Bazley against Temple for masses 3/2, 1 and ∞ and charges −3/4, −1 and 20

In the 3D continuum (ħ = 1), three particles with masses 3/2, 1 and ∞ and charges −3/4, −1 and 20 have
H = p₁²/3 + p₂²/2 + 3/(4r₁₂) − 15/r₁₃ − 20/r₂₃.
E is the bottom of the spectrum, with particle 3 fixed.

Final and intermediate bounds are rounded outwards (lower ones down, upper ones up). Gaps come from the printed bounds.

1. Bazley's projection. Without 3/(4r₁₂) the ground state is exp(−45r₁₃/2 − 20r₂₃), at −675/4 − 200 = −1475/4, and the next level is 2025/16 higher. That alone gives E ≥ −368.75. The bare ground state has ⟨r₁₂⟩ = 3/45 + 3/40 − (3·(45/2)² + 7·(45/2)·20 + 3·20²)/(2·(85/2)³) ≤ 0.1035, so by Cauchy–Schwarz 3/(4r₁₂) is at least (3/4)/0.1035 times its projector. That lifts this one state and leaves the next level where it is.
E ≥ −1475/4 + min((3/4)/0.1035, 2025/16) = −99775/276 ≥ −361.504. It also shows that H's second level is at least −242.188.

2. Unscreened exponents. For ψ = exp(−22.5r₁₃ − 20r₂₃),
Hψ/ψ = −368.75 + 3/(4r₁₂).
1/r₁₃ has mean and standard deviation 22.5, and 1/r₂₃ has 20, independently. Particle 2's cloud has the potential 1/r − (20 + 1/r)e^(−40r), and ⟨1/r₁₂²⟩ = ∫k dk/((1 + k²/2025)(1 + k²/1600))².
⟨1/r₁₂⟩ = 22.5·20·(22.5² + 3·22.5·20 + 20²)/42.5³ ≈ 13.226135
⟨1/r₁₂²⟩ = 2·450²·906.25/106.25² − 8·450⁴·ln(22.5/20)/106.25³ ≈ 298.75494, so Var(1/r₁₂) ≈ 123.824
⟨1/(r₁₂r₁₃)⟩ = 22.5²·20·62.5/42.5² ≈ 350.34602, so their covariance is about 52.7580
⟨1/(r₁₂r₂₃)⟩ = 20²·22.5·65/42.5² ≈ 323.87543, so their covariance is about 59.3527
H's mean is −368.75 + (3/4)·13.226135, between −358.831 and −358.830, so E ≤ −358.830. Its variance, about (9/16)·123.824, is at most 69.66.
Temple's inequality, mean − variance/(second level − mean), gives E ≥ −358.831 − 69.66/(358.830 − 242.188) ≥ −359.429.

3. Screened exponents. For ψ = exp(−22.2r₁₃ − 19.7r₂₃),
Hψ/ψ = −358.325 − 0.2/r₁₃ − 0.3/r₂₃ + 3/(4r₁₂).
1/r₁₃ has mean and standard deviation 22.2, and 1/r₂₃ has 19.7, independently.
⟨1/r₁₂⟩ = 22.2·19.7·(22.2² + 3·22.2·19.7 + 19.7²)/41.9³ ≈ 13.03785
⟨1/r₁₂²⟩ = 2·437.34²·880.93/104.75² − 8·437.34⁴·ln(22.2/19.7)/104.75³ ≈ 290.3151, so Var(1/r₁₂) ≈ 120.33
⟨1/(r₁₂r₁₃)⟩ = 22.2²·19.7·61.6/41.9² ≈ 340.6629, so their covariance is about 51.223
⟨1/(r₁₂r₂₃)⟩ = 19.7²·22.2·64.1/41.9² ≈ 314.5686, so their covariance is about 57.723
H's mean is −358.325 − 0.2·22.2 − 0.3·19.7 + (3/4)·13.03785, between −358.897 and −358.896, so E ≤ −358.896. Its variance, about (0.2·22.2)² + (0.3·19.7)² + (9/16)·120.33 − 0.3·51.223 − 0.45·57.723, is at most 80.99.
Temple's inequality gives E ≥ −358.897 − 80.99/(358.896 − 242.188) ≥ −359.591.

4. Retuned exponents, aimed at Temple's bound. For ψ = exp(−22.4r₁₃ − 19.9r₂₃),
Hψ/ψ = −43831/120 − 1/(15r₁₃) − 0.1/r₂₃ + 3/(4r₁₂).
1/r₁₃ has mean and standard deviation 22.4, and 1/r₂₃ has 19.9, independently.
⟨1/r₁₂⟩ = 22.4·19.9·(22.4² + 3·22.4·19.9 + 19.9²)/42.3³ ≈ 13.16337
⟨1/r₁₂²⟩ = 2·445.76²·897.77/105.75² − 8·445.76⁴·ln(22.4/19.9)/105.75³ ≈ 295.9283, so Var(1/r₁₂) ≈ 122.65
⟨1/(r₁₂r₁₃)⟩ = 22.4²·19.9·62.2/42.3² ≈ 347.1033, so their covariance is about 52.244
⟨1/(r₁₂r₂₃)⟩ = 19.9²·22.4·64.7/42.3² ≈ 320.7582, so their covariance is about 58.807
H's mean is −43831/120 − (1/15)·22.4 − 0.1·19.9 + (3/4)·13.16337, between −358.870 and −358.869, so E ≤ −358.869. Its variance, about ((1/15)·22.4)² + (0.1·19.9)² + (9/16)·122.65 − 0.1·52.244 − 0.15·58.807, is at most 61.14.
Temple's inequality gives E ≥ −358.870 − 61.14/(358.869 − 242.188) ≥ −359.394.

Result: −359.394 ≤ E ≤ −358.896. Relative to the trial state's total binding, 358.896, the gaps are 2.7% (no repulsion), 0.73% (Bazley), 0.15% (Temple, unscreened exponents), 0.19% (Temple, screened exponents) and 0.14% (Temple, retuned exponents). A large basis gives −358.937 (uncertified), 0.457 above the lower bound and 0.041 below the upper. By Eckart's inequality, the ground state's weight in exp(−22.2r₁₃ − 19.7r₂₃) is at least (358.896 − 242.188)/(359.394 − 242.188) ≥ 0.9957.

Second case. Three particles with masses 3/2, 1 and ∞ and charges −3/2, −1 and 20 have
H = p₁²/3 + p₂²/2 + 3/(2r₁₂) − 30/r₁₃ − 20/r₂₃.

1. Bazley's projection. Without 3/(2r₁₂) the ground state is exp(−45r₁₃ − 20r₂₃), at −675 − 200 = −875, and the next level is 150 higher. That alone gives E ≥ −875. The bare ground state has ⟨r₁₂⟩ = 3/90 + 3/40 − (3·45² + 7·45·20 + 3·20²)/(2·65³) ≤ 0.08362, so by Cauchy–Schwarz 3/(2r₁₂) is at least (3/2)/0.08362 times its projector.
E ≥ −875 + min((3/2)/0.08362, 150) ≥ −857.07. It also shows that H's second level is at least −725.

2. Unscreened exponents. For ψ = exp(−45r₁₃ − 20r₂₃),
Hψ/ψ = −875 + 3/(2r₁₂).
1/r₁₃ has mean and standard deviation 45, and 1/r₂₃ has 20, independently. Particle 2's cloud has the potential 1/r − (20 + 1/r)e^(−40r), and ⟨1/r₁₂²⟩ = ∫k dk/((1 + k²/8100)(1 + k²/1600))².
⟨1/r₁₂⟩ = 45·20·(45² + 3·45·20 + 20²)/65³ ≈ 16.7956304
⟨1/r₁₂²⟩ = 2·900²·2425/1625² − 8·900⁴·ln(45/20)/1625³ ≈ 495.780525, so Var(1/r₁₂) ≈ 213.687
⟨1/(r₁₂r₁₃)⟩ = 45²·20·85/65² ≈ 814.792899, so their covariance is about 58.9895
⟨1/(r₁₂r₂₃)⟩ = 20²·45·110/65² ≈ 468.639053, so their covariance is about 132.726
H's mean is −875 + (3/2)·16.7956304, between −849.81 and −849.80, so E ≤ −849.80. Its variance, about (9/4)·213.687, is at most 480.8.
Temple's inequality, mean − variance/(second level − mean), gives E ≥ −849.81 − 480.8/(849.80 − 725) ≥ −853.67.

3. Screened exponents. For ψ = exp(−45r₁₃ − 19r₂₃),
Hψ/ψ = −855.5 − 1/r₂₃ + 3/(2r₁₂).
1/r₁₃ has mean and standard deviation 45, and 1/r₂₃ has 19, independently.
⟨1/r₁₂⟩ = 45·19·(45² + 3·45·19 + 19²)/64³ ≈ 16.14801
⟨1/r₁₂²⟩ = 2·855²·2386/1664² − 8·855⁴·ln(45/19)/1664³ ≈ 459.8260, so Var(1/r₁₂) ≈ 199.07
⟨1/(r₁₂r₁₃)⟩ = 45²·19·83/64² ≈ 779.6448, so their covariance is about 52.984
⟨1/(r₁₂r₂₃)⟩ = 19²·45·109/64² ≈ 432.3010, so their covariance is about 125.49
H's mean is −855.5 − 19 + (3/2)·16.14801, between −850.28 and −850.27, so E ≤ −850.27. Its variance, about (19)² + (9/4)·199.07 − 3·125.49, is at most 432.5.
Temple's inequality gives E ≥ −850.28 − 432.5/(850.27 − 725) ≥ −853.74.

4. Retuned exponents, aimed at Temple's bound. For ψ = exp(−45r₁₃ − 19.5r₂₃),
Hψ/ψ = −865.125 − 0.5/r₂₃ + 3/(2r₁₂).
1/r₁₃ has mean and standard deviation 45, and 1/r₂₃ has 19.5, independently.
⟨1/r₁₂⟩ = 45·19.5·(45² + 3·45·19.5 + 19.5²)/64.5³ ≈ 16.47421
⟨1/r₁₂²⟩ = 2·877.5²·2405.25/1644.75² − 8·877.5⁴·ln(45/19.5)/1644.75³ ≈ 477.7714, so Var(1/r₁₂) ≈ 206.372
⟨1/(r₁₂r₁₃)⟩ = 45²·19.5·84/64.5² ≈ 797.2958, so their covariance is about 55.9564
⟨1/(r₁₂r₂₃)⟩ = 19.5²·45·109.5/64.5² ≈ 450.3772, so their covariance is about 129.130
H's mean is −865.125 − 0.5·19.5 + (3/2)·16.47421, between −850.17 and −850.16, so E ≤ −850.16. Its variance, about (0.5·19.5)² + (9/4)·206.372 − 1.5·129.130, is at most 365.8.
Temple's inequality gives E ≥ −850.17 − 365.8/(850.16 − 725) ≥ −853.10.

Result: −853.10 ≤ E ≤ −850.27. Relative to the trial state's total binding, 850.27, the gaps are 2.9% (no repulsion), 0.80% (Bazley), 0.40% (Temple, unscreened exponents), 0.41% (Temple, screened exponents) and 0.33% (Temple, retuned exponents). A large basis gives −850.39 (uncertified). By Eckart's inequality, the ground state's weight in exp(−45r₁₃ − 19r₂₃) is at least (850.27 − 725)/(853.10 − 725) ≥ 0.977.